Enclosing the natural occupation numbers of quartet BeN

BeN has a bond of 1.61 Å, with z pointing from Be to N. Ĥ is the Coulomb Hamiltonian of 7 electrons (4 more are frozen) in 8 orbitals: 3σ² 4σ² 1π² 5σ¹ of Hartree–Fock (ROHF) in cc-pVTZ, and the 3 virtual combinations closest to the ANO-RCC-MB space. Its rounded integrals define a finite-basis problem, not the continuum one. Energies are in mEh, with totals counted from E(ROHF) = −69.006 Eh. The spin-averaged Fock levels are 3σ −969 (81% on N), 4σ −463 (91% on N), 1π −174 (92% on N), 5σ −131 (98% on Be), 2π 163 (92% on Be) and 6σ 429 (74% on Be). Percentages are uncertified weights of orbitals on atoms and, below, of vectors in excitations i → a of the ROHF determinant (only the largest are listed).

ψ is the lowest of 352 ⁴A₂ states (in C₂v), and n₁ ≥ … ≥ n₈ are the eigenvalues of its spin-summed one-electron density matrix. Given sharp floors L under its energy and β under the next level, bound them from the energies E and occupations of trial states φ: Ritz vectors in the Hartree–Fock determinant's Krylov spaces. Bounds are rounded outwards. Widths are taken from the printed bounds; other table entries, intermediate steps and diagnostics use unrounded values.

As an exception, sums of occupations come from their rounded bounds. The margin (±) from Weyl's inequality is rounded up.

The second ⁴A₂ level (67% 4σ → 5σ), rounded down, is β = 138. A verified Cholesky factorization of Ĥ − β plus a rank-one term proves that only ψ lies below it (this step needs the whole matrix, and is not timed below). A converged Temple bound gives L ≈ −27.78447. By Eckart, the angle between φ and ψ has sin²θ ≤ (E − L)/(β − L). Half of any orbital's occupation is a probability, sin²α, and no measurement separates two states by more than their angle, so α moves by at most θ. By min–max this holds for each n_k.

Krylov 6 lies 0.57619 above L, so θ ≤ arcsin √(0.57619/165.784) ≈ 0.05899. Its n₆ = 0.0202 has α = 0.1007, so ψ's lies between 2 sin²(0.1007 − θ) and 2 sin²(0.1007 + θ), in [0.003, 0.051]. Its n₂ = 1.9719 has α = 1.4520, so ψ's lies between 2 sin²(1.4520 − θ) and 2 sin²(1.4520 + θ), in [1.937, 1.993]. Weyl's inequality with the trace distance gives only n₆ = 0.0202 ± 0.118, which does not even prove it positive. The last column divides by the uncertified true n₆ = 0.0205.
φ | dimension | ms to find φ | E − L | θ ≤ | true θ (uncertified) | n₂ of φ | of ψ | n₆ of φ | of ψ | width/n₆
ROHF | 1 | <0.1 | 27.8 | 0.422 | 0.20 | 2 | [1.664, 2] | 0 | [0, 0.336] | 16
Krylov 2 | 2 | 0.7 | 6.33 | 0.197 | 0.13 | 1.9823 | [1.835, 2] | 0.0166 | [0, 0.162] | 7.9
Krylov 4 | 4 | 1 | 1.71 | 0.102 | 0.084 | 1.9757 | [1.911, 2] | 0.0206 | [0, 0.082] | 4.0
Krylov 6 | 6 | 2 | 0.576 | 0.0590 | 0.048 | 1.9719 | [1.937, 1.993] | 0.0202 | [0.003, 0.051] | 2.3
Krylov 8 | 8 | 2 | 0.164 | 0.0315 | 0.025 | 1.9697 | [1.952, 1.984] | 0.0201 | [0.009, 0.035] | 1.3
Krylov 12 | 12 | 3 | 0.0136 | 0.00907 | 0.0063 | 1.9685 | [1.9638, 1.9730] | 0.0204 | [0.0169, 0.0243] | 0.36
Krylov 16 | 16 | 3 | 0.000513 | 0.00176 | 0.0010 | 1.9681 | [1.9672, 1.9691] | 0.0204 | [0.0197, 0.0212] | 0.073

With Krylov 16's θ ≤ 0.00176:
occupation | φ's natural orbital | in φ | α | in ψ
n₁ | 75% 3σ | 1.9921 | 1.5078 | [1.99162, 1.99251]
n₂ | 74% 4σ | 1.9681 | 1.4442 | [1.9672, 1.9691]
n₃, n₄ | 100% 1π | 0.9971 | 0.7839 | [0.9935, 1.0006]
n₅ | 99% 5σ | 0.9922 | 0.7815 | [0.9886, 0.9957]
n₆ | 100% 6σ | 0.0204 | 0.1013 | [0.0197, 0.0212]
n₇, n₈ | 100% 2π | 0.0165 | 0.0910 | [0.0158, 0.0172]

The weak occupations, from n₆ on, add up to [0.0513, 0.0556], while 7 less the others gives [0.041, 0.066]. Between 0.02 and 1.98, a common rule for choosing active orbitals, lie n₂ to n₅, and n₆ remains undecided. Lowering L by 0.1 would widen n₆ to [0.011, 0.032], by 1 to [0.001, 0.064] and by 10 to [0, 0.226].

Varying Be–N, with new orbitals, Krylov 16 gives:
Be–N | E − L | β − L | θ ≤ | n₂ of φ | of ψ | n₆ of φ | of ψ
1.40 Å | 0.000153 | 189 | 0.000899 | 1.9822 (4σ) | [1.98185, 1.98253] | 0.0128 (2π) | [0.01255, 0.01314]
1.61 Å | 0.000513 | 166 | 0.00176 | 1.9681 (4σ) | [1.9672, 1.9691] | 0.0204 (6σ) | [0.0197, 0.0212]
1.90 Å | 0.00332 | 122 | 0.00523 | 1.9270 (4σ) | [1.9230, 1.9309] | 0.0457 (6σ) | [0.0425, 0.0489]
2.20 Å | 0.0120 | 92 | 0.0115 | 1.8522 (4σ) | [1.840, 1.864] | 0.0818 (6σ) | [0.072, 0.092]

So n₆ rises at each step from 1.40 Å to 2.20 Å.